Ground state of a quantum tree with three Dirichlet ends

The wires are BC, CD, CE, GI, GJ, HK, KL, KN, HO of length 1; AB, EF, EG, FH, KM, BO, FO of length 2. On each, the Hamiltonian is −d²/dx². At an end marked O, ψ = 0. At the vertices A to N, ψ is continuous and its outgoing slopes add up to zero. Bound the lowest level λ₁.

Bounds are rounded outwards (lower ones down, upper ones up), and the tabulated energies are rounded up. Gaps come from the printed bounds.

The total length is 23, and cutting AB, CD, EG, GI, GJ, HK, KL, KM or KN would isolate a part from O, so rearrangement onto an interval with one free end gives λ₁ ≥ π²/2116 ≥ 0.00466.

The torsion function w solves −w″ = 1. Its vertex values, named after the vertices, obey Σ(own − neighbour's)/ℓ = Σℓ/2, summed over a vertex's wires, of lengths ℓ:

A − B = 2
−A + 4B − 2C = 5
−2B + 6C − 2D − 2E = 3
−2C + 2D = 1
−2C + 4E − F − G = 5
−E + 3F − H = 6
−E + 5G − 2I − 2J = 4
−F + 5H − 2K = 4
−2G + 2I = 1
−2G + 2J = 1
−2H + 7K − 2L − M − 2N = 5
−2K + 2L = 1
−K + M = 2
−2K + 2N = 1

So (A, B, C, D, E, F, G, H, I, J, K, L, M, N) = (32, 28, 35, 36, 38, 22, 50, 16, 51, 51, 25, 26, 29, 26)/2.

wire | ℓ | w, with x from the first end | maximum | ∫w | ∫w²
AB | 2 | 16 − x²/2 | 16 at A | 92/3 | 471
BC | 1 | 14 + 4x − x²/2 | 35/2 at C | 95/6 | 252
CD | 1 | 35/2 + x − x²/2 | 18 at D | 107/6 | 318
CE | 1 | 35/2 + 2x − x²/2 | 19 at E | 55/3 | 336
EF | 2 | 19 − 3x − x²/2 | 19 at E | 92/3 | 481
EG | 2 | 19 + 4x − x²/2 | 25 at G | 134/3 | 1004
FH | 2 | 11 − x/2 − x²/2 | 11 at F | 59/3 | 195
GI | 1 | 25 + x − x²/2 | 51/2 at I | 76/3 | 642
GJ | 1 | 25 + x − x²/2 | 51/2 at J | 76/3 | 642
HK | 1 | 8 + 5x − x²/2 | 25/2 at K | 31/3 | 108
KL | 1 | 25/2 + x − x²/2 | 13 at L | 77/6 | 165
KM | 2 | 25/2 + 2x − x²/2 | 29/2 at M | 83/3 | 383
KN | 1 | 25/2 + x − x²/2 | 13 at N | 77/6 | 165
BO | 2 | 14 − 6x − x²/2 | 14 at B | 44/3 | 140
FO | 2 | 11 − 9x/2 − x²/2 | 11 at F | 35/3 | 88
HO | 1 | 8 − 15x/2 − x²/2 | 8 at H | 49/12 | 22

For a positive function, the least value of −w″/w is a lower bound (Barta), so λ₁ ≥ 1/max w ≥ 0.03921. As a trial state, w gives λ₁ ≤ ∫w/∫w² ≈ 322.4/5412, at most 0.05958.

Grounding one more vertex (ψ = 0 there) gives a lowest level of at most λ₂. The new torsion function peaks at 21.37 for A, 439/26 for B, 77/6 for C, 369/22 for D, 97/8 for E, 109/6 for F, 443/34 for G, 325/14 for H, 13.31 for I, 13.31 for J, 383/16 for K, 24.46 for L, 419/17 for M and 24.46 for N. With E grounded it has A = 13/2, B = 9/2, C = 13/4, D = 15/4, F = 31/8, G = 6, H = 45/8, I = 13/2, J = 13/2, K = 81/8, L = 85/8, M = 97/8, N = 85/8 and peaks at M, so Barta gives λ₂ ≥ 0.0824.

With more digits, the energy of w is 322.417/5411.94 ≈ 0.059575, and its variance is 23/5411.94 − 0.059575² ≈ 0.0007007. Temple's bound is 0.059575 − 0.0007007/(0.0824 − 0.059575), so λ₁ ≥ 0.02887, no better than Barta's 0.03921. Each further step solves −v″ = w and replaces w by v. The table gives its energy and variance, and Temple's bound both with λ₂ ≥ 0.0824 and with λ₂ ≥ 0.109, which an exact count of levels proves.

step | upper | variance | lower, with 0.0824 | with 0.109 | smaller gap/upper | time so far
1 | 0.059576 | 0.0007007 | 0.02887 | 0.04539 | 24% | <1 ms
2 | 0.056452 | 5.08×10⁻⁵ | 0.05449 | 0.05548 | 1.7% | 3 ms
3 | 0.055829 | 1.14×10⁻⁵ | 0.05539 | 0.05561 | 0.39% | 5 ms
4 | 0.055676 | 2.83×10⁻⁶ | 0.055570 | 0.055622 | 0.097% | 7 ms